Ground state of 25 particles with the inverse-cube repulsion 1/r³ on a ring torus

25 identical classical particles lie on the torus (ρ − 2)² + z² = 1 (ρ is the distance from the z axis). Each of the 300 pairs adds v = 1/r³, with r the straight-line distance. Enclose the lowest energy E₀ over all configurations.

Bounds are rounded outwards (lower ones down, upper ones up). Gaps come from the printed bounds.

The tangent in r² at r = 4.33 gives v ≥ 0.030794 − 0.00098549r² (rounded outwards). All points lie in a ball of squared radius 9, so Σ_pairs r² ≤ 5625, and E₀ ≥ 3.6. A regular 25-gon at ρ = 3 has the distances 0.752, 1.492, 2.209, 2.891, 3.527, 4.107, 4.623, 5.066, 5.429, 5.706, 5.894, 5.988. Unrounded, they give v = 2.35, 0.301, 0.0928, 0.0414, 0.0228, 0.0144, 0.0101, 0.00769, 0.00625, 0.00538, 0.00488, 0.00466, so E₀ ≤ 71.6.

The best of 600 numerical descents (point group Cs), with its particles grouped by place on the meridian, and with distances and energies from the unrounded positions:
particles | ρ | z | azimuths φ (°) | nearest r | Σv within
1 | 1.028 | 0.236 | 211 | 1.705 | 0
6 | 1.86 to 2.24 | 0.97 to 1 | 0 62 121 174 248 301 | 1.55 to 1.68 | 0.935
6 | 2.86 to 2.99 | 0.17 to 0.51 | 31 90 148 211 274 332 | 1.6 to 1.64 | 0.298
6 | 2.9 to 2.96 | −0.43 to −0.28 | 2 60 118 180 242 304 | 1.55 to 1.64 | 0.302
6 | 1.87 to 2.24 | −1 to −0.97 | 31 87 149 211 273 335 | 1.6 to 1.69 | 0.983
Pairs between rows add 0.630 (1 with 2), 0.320 (1 with 3), 0.282 (1 with 4), 0.539 (1 with 5), 2.809 (2 with 3), 2.033 (2 with 4), 1.498 (2 with 5), 2.798 (3 with 4), 2.011 (3 with 5), 2.853 (4 with 5). The total, verified and rounded up, gives E₀ ≤ 18.30.

Let K(x, x′) = Σ_m K_m(s, s′) cos m(φ − φ′), s being the place on the meridian. If each K_m is a positive semidefinite form in a few functions of s, then Σ_ij K, with i = j included, is a sum of squares. Subtracting it and sharing the one-body terms among the pairs gives E₀ ≥ 300 min [v − 2K(x, x′) + W(x) + W(x′)] with W = −K(x, x)/24. With functions adapted to the trial configuration above, a semidefinite program picks K at sampled positions, and the minimum is then bounded rigorously on small cells that cover all positions. Its dual, the relaxed optimum, is a pair distribution that no configuration need have. The table gives its (uncertified) particle count and mean z in zones cut midway between the rows above. Gaps are relative to 25a|v′(a)| = 18.0, with a = 1.61 the median nearest distance.
functions for m = 0, 1, … | relaxed optimum | lower bound | gap | seconds
4 3 1 1 | 0.13 at 0.44, 1.7 at 0.95, 10.93 at 0.37, 10.1 at −0.37, 2.14 at −0.92 | 10.77 | 42% | 4.1
6 4 3 2 1 1 | 0.45 at 0.47, 7.25 at 0.9, 5.71 at 0.47, 3.3 at −0.65, 8.29 at −0.89 | 15.03 | 18% | 4.7
8 6 5 4 3 3 2 1 1 | 0.67 at −0.22, 6.56 at 0.96, 7.45 at 0.23, 3.75 at −0.42, 6.57 at −0.96 | 17.69 | 3.4% | 5.0
10 9 9 7 7 5 4 4 3 2 1 1 | 0.41 at 0.24, 6.64 at 0.92, 6.33 at 0.29, 4.81 at −0.38, 6.81 at −0.92 | 18.15 | 0.83% | 7.4
12 11 11 11 9 8 7 6 5 4 4 3 2 2 1 | 0.28 at 0.32, 6.14 at 0.93, 6.43 at 0.39, 5.84 at −0.42, 6.31 at −0.93 | 18.18 | 0.67% | 12

A harmonic costs nothing on a thin ring where its own sum vanishes. On the trial's first row of 6, the unrounded angles give Σ_ij cos m(φ − φ′) = 0.01, 0.23, 0.33, 0.61, 0.03, 30.68, 1.19, 4.03, 2, 1.63, 0.18, 19, 5.21, 10.27 for m = 1 to 14. Of the best kernel's gap of 0.12 (with shares from unrounded values), 20% is the trial's Σ_ij K, led by m = 1 (4%), m = 0 (4%) and m = 4 (3%). Passing from sampled positions to whole cells loses 23%, and the rest is pairs above the minimum.

In all, 18.18 ≤ E₀ ≤ 18.30, a gap of 0.67% against the tangent's 82%.